The Ising ferromagnet in a field on a two-dimensional net with coordination 4 and 5, from its Lee–Yang zeros

The infinite net has sites A, B and C in each cell (r₁,r₂). The bonds are A–A(0,1), A–B, A–C(−1,−1), B–B(0,1), B–C, B–C(1,0), C–C(0,1) and their translates, where a bare letter means cell 0. Relative to all spins up, each bond of unlike spins has weight u = e^(−2βJ) = 2/3, and each down spin z = e^(−2βh) = 1/3. Bound p = lim (ln Z)/N per site.

Bounds, including that on the zeros' angle, are rounded outwards (lower ones down, upper ones up). Gaps come from the printed numbers.

By Lee and Yang all zeros lie at z = e^(iθ), so p is the mean of g(x) = ½ ln(4/9 + (1/3)x) over x = 2 − 2cos θ in [0, 4], and g's derivatives alternate in sign. The cluster expansion p = Σ bₖzᵏ gives cₖ = ⟨cos kθ⟩ = −k bₖ, and then ⟨x⟩ = 2 − 2c₁, ⟨x²⟩ = 6 − 8c₁ + 2c₂, and so on.

A cell has one site of coordination 4 and two sites of coordination 5, seven bonds, no triangles and four four-rings. Expanding the density of down spins on Weitz's tree of self-avoiding walks gives, per cell of three sites:
3b₁ = u⁴ + 2u⁵, so c₁ = −112/729
3b₂ = u⁶ + 2u⁷ + (5/2)u⁸ − 2u⁹ − 5u¹⁰, so c₂ ≈ −0.1091
3b₃ = u⁸ + 4u⁹ + 5u¹⁰ + 2u¹¹ − (50/3)u¹² − 26u¹³ + 11u¹⁴ + (62/3)u¹⁵, so c₃ ≈ −0.07572
3b₄ = 3u¹⁰ + 6u¹¹ + (25/2)u¹² + 14u¹³ − 30u¹⁴ − 114u¹⁵ − (307/4)u¹⁶ + 166u¹⁷ + 195u¹⁸ − 72u¹⁹ − (209/2)u²⁰, so c₄ ≈ −0.06166
3b₅ = 5u¹² + 24u¹³ + 23u¹⁴ + 28u¹⁵ − 10u¹⁶ − 352u¹⁷ − 577u¹⁸ + 258u¹⁹ + (7821/5)u²⁰ + 878u²¹ − 1510u²² − 1426u²³ + 505u²⁴ + (2952/5)u²⁵, so c₅ ≈ −0.04829
3b₆ = 2u¹³ + 12u¹⁴ + 50u¹⁵ + (251/2)u¹⁶ + 52u¹⁷ − (530/3)u¹⁸ − 716u¹⁹ − (4385/2)u²⁰ − (3574/3)u²¹ + 6058u²² + 10064u²³ − (6602/3)u²⁴ − 17934u²⁵ − 8507u²⁶ + (40048/3)u²⁷ + (20921/2)u²⁸ − 3676u²⁹ − (10739/3)u³⁰, so c₆ ≈ −0.03974
The next cₖ are about −0.0305, −0.0230, −0.0153.

For k = 0, 1, …, the moments mₖ = ⟨xᵏ⟩ begin 1, 1682/729, 1241954/177147, then about 23.4512, 82.1854, 296.020. The means of (4 − x)xᵏ begin 1234/729, 392950/177147, then about 4.59225, 11.6195, 32.7220. These means, and the rules and series below, use the unrounded cₖ.

A Gauss, Radau or Lobatto rule replaces the spectrum by a few weighted nodes with the same moments up to order K, fixing none, one or both ends of x's range as nodes. The others are the roots of a polynomial that is orthogonal under the weight which vanishes at those ends. The rule integrates a Hermite interpolant of g, whose remainder has one sign, so rules with a node at 0 give lower bounds and the others upper bounds.
K = 1: Lobatto gives (617/1458) g(0) + (841/1458) g(4) ≈ −0.172 + 0.166, so p ≥ −0.006.
   Gauss gives g(1682/729), so p ≤ 0.097.
K = 2: Radau gives 0.2407 g(0) + 0.7593 g(3.039) ≈ −0.098 + 0.143, so p ≥ 0.045.
   Radau gives 0.6294 g(1.310) + 0.3706 g(4) ≈ −0.040 + 0.107, so p ≤ 0.067.
K = 3: Lobatto gives 0.15531 g(0) + 0.55524 g(2.070) + 0.28945 g(4) ≈ −0.0630 + 0.0350 + 0.0833, so p ≥ 0.0553.
   Gauss, from the roots of x² − 4.3116x + 2.9371, gives 0.4421 g(0.8480) + 0.55791 g(3.4636) ≈ −0.0704 + 0.1309, so p ≤ 0.0605.
K = 4: Radau, from the roots of x² − 5.0868x + 5.2928, gives 0.1071 g(0) + 0.42971 g(1.4589) + 0.46318 g(3.6279) ≈ −0.04343 − 0.01542 + 0.11650, so p ≥ 0.0576.
   Radau, from the roots of x² − 3.3236x + 1.6424, gives 0.3320 g(0.6039) + 0.4415 g(2.720) + 0.2265 g(4) ≈ −0.0726 + 0.0664 + 0.0652, so p ≤ 0.0590.

Gaps are relative to the last row's midpoint, p ≈ 0.0584.
K | p ≥ | p ≤ | gap/p
5 | 0.05823 | 0.05860 | 0.63%
6 | 0.058389 | 0.058489 | 0.17%
7 | 0.058432 | 0.058461 | 0.050%
8 | 0.0584447 | 0.0584529 | 0.014%
9 | 0.0584482 | 0.0584507 | 0.0043%
These rules and 9 exact moments took 2 s. Up to K = 1 the lower rules don't beat the trivial p ≥ 0. The cluster expansion begins with about 0.05121 + 0.006062 + 0.0009349 + 0.0001903 ≈ 0.05840. Over a range of z, K = 8 gives:
z | p ≥ | p ≤
1/10 | 0.015935 | 0.015936
1/4 | 0.042283 | 0.042285
1/3 | 0.058444 | 0.058453
1/2 | 0.09485 | 0.09513
3/4 | 0.1602 | 0.1676
9/10 | 0.195 | 0.228

The magnetization is M = ⟨(8/9)/(4/9 + (1/3)x)⟩. That function's derivatives have the opposite signs, so the K = 9 rules swap sides and give 0.865638 ≤ M ≤ 0.865685. The lowest node of the upper rule for p, x = 0.2287, proves that zeros come within 0.483 radians of z = 1.